Testing the textbook uncertainty estimate for a Coulomb-plus-cubic potential in two dimensions

(a) A particle in two dimensions has H = −∇² + V with V = r³ − 10/r (ħ²/2m = 1). E₀ is its lowest energy with angular momentum ℓ = 1. The kinetic energy here is at least 4/⟨r²⟩. Let C be the minimum over s > 0 of F = 4/s² + V(s). Prove or refute the claim E₀ ≥ C.
(b) E₀ is its lowest energy with angular momentum ℓ = 2. The kinetic energy here is at least 9/⟨r²⟩. Let C be the minimum over s > 0 of F = 9/s² + V(s). The rest is as in (a).
(c) E₀ is its lowest energy with angular momentum ℓ = 3. The kinetic energy here is at least 16/⟨r²⟩. Let C be the minimum over s > 0 of F = 16/s² + V(s). The rest is as in (a).

Bounds, including those on C, are rounded outwards (lower ones down, upper ones up). Gaps and percentages come from the rounded numbers as printed.

(a) Writing ψ = re^(iθ)f(r) makes f a radial function in 4 dimensions, with ∇²f = f″ + 3f′/r and weight r³.

Jensen's inequality would settle it if V were convex in r², but −10/r is concave in it. Here F = s³ − 10/s + 4/s², and
  s²(F + 35/6) = s⁵ + 35s²/6 − 10s + 4 = (s − 2/3)²(s³ + 4s²/3 + 4s/3 + 17/42) + (1250/189)(s − 19/25)² ≥ 0
while F(2/3) = 8/27 − 15 + 9 = −154/27 < −5.703. So C is at most that, and at least −35/6 > −5.834.

The state f = e^(−ar) has ⟨rⁿ⁺¹⟩/⟨rⁿ⟩ = (n + 4)/(2a), and kinetic energy a². So ⟨H⟩ = a² + 15/a³ − 20a/3, which has a minimum near a = 3.49, and a = 7/2 gives E₀ ≤ 49/4 + 120/343 − 70/3 = −44179/4116 < −10.733. That is less than C, so the claim is false.

A valid lower bound. For real W(r), integrating ‖f′ + Wf‖² by parts gives H = A†A + U, with A = d/dr + W and U = V + div W − W², where div W = W′ + 3W/r (it is enough to treat f that vanish near r = 0). As A†A ≥ 0, E₀ ≥ inf U, and a number lies under U if the difference can be written with no negative term. With W = br + a, U = r³ − b²r² − 2abr + 4b − a² + (3a − 10)/r, and inf U is largest near a = 3.33 and b = 0.150. For W = r/5 + 10/3,
  div W = 4/5 + 10/r and W² = r²/25 + 4r/3 + 100/9
  U = r³ − r²/25 − 4r/3 − 464/45
  U + 164/15 = r³ − r²/25 − 4r/3 + 28/45 = (r − 2/3)²(r + 37/30) + (3/50)(r − 10/9)² ≥ 0
so E₀ ≥ −164/15 > −10.934.

So −10.934 ≤ E₀ ≤ −10.733, a gap of 1.7% of the kinetic energy (12.0). Numerically (uncertified) E₀ ≈ −10.7534. On the same scale the lower bound misses it by 1.5%, and the upper by 0.17%. C ≈ −5.8041 lies above the numerical E₀ by 41% of that scale.

(b) Writing ψ = r²e^(2iθ)f(r) makes f a radial function in 6 dimensions, with ∇²f = f″ + 5f′/r and weight r⁵.

Jensen's inequality would settle it if V were convex in r², but −10/r is concave in it. Here F = s³ − 10/s + 9/s², and
  s²(F + 3/8) = s⁵ + 3s²/8 − 10s + 9 = (s − 7/6)²(s³ + 7s²/3 + 49s/12 + 22271/3840) + (32041/34560)(s − 391/358)² ≥ 0
while F(6/5) = 216/125 − 25/3 + 25/4 = −533/1500 < −0.35. So C is at most that, and at least −3/8 > −0.38.

The state f = e^(−a²r²/2) has ⟨rⁿ⁺²⟩/⟨rⁿ⟩ = (n + 6)/(2a²) and ⟨r⟩ = 15√π/(16a), and kinetic energy 3a². So ⟨H⟩ = 3a² + 105√π/(32a³) − 15√π·a/4, which has a minimum near a = 1.58, and a = 3/2 gives E₀ ≤ 27/4 + 35√π/36 − 45√π/8 = 27/4 − 335√π/72 < −1.49. That is less than C, so the claim is false.

A valid lower bound. For real W(r), integrating ‖f′ + Wf‖² by parts gives H = A†A + U, with A = d/dr + W and U = V + div W − W², where div W = W′ + 5W/r (it is enough to treat f that vanish near r = 0). With W = kr + b + a/r, U = r³ − k²r² − 2bkr − 2ak − b² + 6k + (−2ab + 5b − 10)/r + (4a − a²)/r², and inf U is largest near a = 0.261, b = 1.19 and k = 1.23. For W = 5r/4 + 9/8 + 5/(16r),
  div W = 15/2 + 45/(8r) + 5/(4r²) and W² = 25r²/16 + 45r/16 + 131/64 + 45/(64r) + 25/(256r²)
  U = r³ − 25r²/16 − 45r/16 + 349/64 − 325/(64r) + 295/(256r²)
  r²(U + 1453/768) = r⁵ − 25r⁴/16 − 45r³/16 + 5641r²/768 − 325r/64 + 295/256 = (r − 5/4)²[(r − 1/2)²(r + 15/16) + (r − 43/64)² + 63/4096] + (155/1536)(r − 3/4)² ≥ 0
so E₀ ≥ −1453/768 > −1.90.

So −1.90 ≤ E₀ ≤ −1.49, a gap of 5.3% of the kinetic energy (7.80). Numerically (uncertified) E₀ ≈ −1.744. On the same scale the lower bound misses it by 2.0%, and the upper by 3.3%. C ≈ −0.371 lies above the numerical E₀ by 18% of that scale.

(c) Writing ψ = r³e^(3iθ)f(r) makes f a radial function in 8 dimensions, with ∇²f = f″ + 7f′/r and weight r⁷.

Jensen's inequality would settle it if V were convex in r², but −10/r is concave in it. Here F = s³ − 10/s + 16/s², and
  s²(F − 37/10) = s⁵ − 37s²/10 − 10s + 16 = (s − 7/5)²(s³ + 14s²/5 + 147s/25 + 819/250) + 4(s − 193/125)² + 1353/31250 ≥ 0
while F(3/2) = 27/8 − 20/3 + 64/9 = 275/72 < 3.820. So C is at most that, and at least 37/10 = 3.7.

The state f = e^(−a²r²/2) has ⟨rⁿ⁺²⟩/⟨rⁿ⟩ = (n + 8)/(2a²) and ⟨r⟩ = 35√π/(32a), and kinetic energy 4a². So ⟨H⟩ = 4a² + 315√π/(64a³) − 25√π·a/8, which has a minimum near a = 1.44, and a = 3/2 gives E₀ ≤ 9 + 35√π/24 − 75√π/16 = 9 − 155√π/48 < 3.277. That is less than C, so the claim is false.

A valid lower bound. For real W(r), integrating ‖f′ + Wf‖² by parts gives H = A†A + U, with A = d/dr + W and U = V + div W − W², where div W = W′ + 7W/r (it is enough to treat f that vanish near r = 0). With W = br + a/r, U = r³ − b²r² + 8b − 2ab − 10/r + (6a − a²)/r², and inf U is largest near a = 0.610 and b = 1.77. For W = 7r/4 + 63/(100r),
  div W = 14 + 189/(50r²) and W² = 49r²/16 + 441/200 + 3969/(10000r²)
  U = r³ − 49r²/16 + 2359/200 − 10/r + 33831/(10000r²)
  r²(U − 31/10) = r⁵ − 49r⁴/16 + 1739r²/200 − 10r + 33831/10000 = (r − 9/10)²[(r − 3/2)²(r + 43189/25520) + (72/1595)(r − 679/240)²] + r/800 + 4887/800000 ≥ 0
so E₀ ≥ 31/10 = 3.1.

So 3.100 ≤ E₀ ≤ 3.277, a gap of 2.1% of the kinetic energy (8.44). Numerically (uncertified) E₀ ≈ 3.1932. On the same scale the lower bound misses it by 1.1%, and the upper by 0.99%. C ≈ 3.7554 lies above the numerical E₀ by 6.7% of that scale.